Proving the ground-state spin of a seven-site cluster with 14 bonds as a site energy varies

The seven sites have one orbital each, and the 14 bonds are 1–2–…–7, 1–7, 2–6, 2–7, 3–5, 3–6, 4–6, 4–7 and 5–7. The Hamiltonian is H = −t Σ hᵢⱼ + U Σ nᵢ↑nᵢ↓, where hᵢⱼ = Σσ (c†ᵢσ cⱼσ + h.c.) hops along a bond. Here t = −1 and U = 8, so energies are in units of |t|.

Let H(λ) be this Hamiltonian with the energy of sites 4 and 5 lowered by λ. E(S) is the finite model's lowest energy with six electrons and total spin S. Which spin is lowest at each point of 1 ≤ λ ≤ 4?

Lower bounds are rounded down, intervals where the spin is proved are rounded inwards, and those that contain a crossing outwards. Percentages come from the printed intervals.

Values on a grid prove nothing in between, but each E is a minimum of functions linear in λ, and so is concave. It therefore lies above the chord through any two lower bounds, between their points, and below the straight line ⟨H(λ)⟩ of any one trial state, whose slope is that state's occupation of the shifted sites, with a minus sign. The lower bounds below come from verified Cholesky factorizations (the numbers of multiplets are 490 for S = 0 and 588 for S = 1; 0.5 s in all), and the lines from the lowest state at each point, rounded upwards.

λ | E(0) ≥ | line above E(0) | E(1) ≥ | line above E(1) | other spins ≥
1 | −6.6950 | −4.8533 − 1.8415λ | −6.8553 | −5.0902 − 1.7649λ | −6.4187
1.95 | −8.5770 | −4.59 − 2.0445λ | −8.5788 | −4.9536 − 1.859λ | −8.1762
2 | −8.6793 | −4.585 − 2.047λ | −8.6718 | −4.9452 − 1.8632λ | −8.2713
4 | −12.8996 | −4.1272 − 2.193λ | −12.7124 | −3.8707 − 2.2103λ | −12.2149

The lines above E(0) from λ = 2 and 4 meet at λ ≈ 3.1356, at a height of −11.0036. The nearest rival chord, under E(1), is at −10.9661 there and clears both ends too, so S = 0 on that whole interval. Between λ = 1.95 and 2, the chord under E(0) minus the line −4.9536 − 1.859λ above E(1) goes from 0.00165 to −0.0077, which gives S = 1 from 1.95 up to 1.9588. Between λ = 2 and 1.95, the chord under E(1) minus the line −4.585 − 2.047λ above E(0) goes from 0.0072 to −0.00215, which gives S = 0 from 2 down to 1.962. The points were chosen one at a time, each near the middle of a long stretch that was still open. Using every interval's chords and the lines from its two ends, they decide this much:

point added | proved | share of the range left open
1 and 4 | S = 1 on (1, 1.52); S = 0 on (3.23, 4) | 57%
2 | S = 1 on (1, 1.936); S = 0 on (1.969, 4) | 1.1%
1.95 | S = 1 on (1, 1.9588); S = 0 on (1.961, 4) | 0.073%

The triplet and the singlet cross somewhere in 1.9588 ≤ λ ≤ 1.9610. At λ = 1.95 their lines' slopes are −1.859 and −2.0445, so raising λ favours the singlet.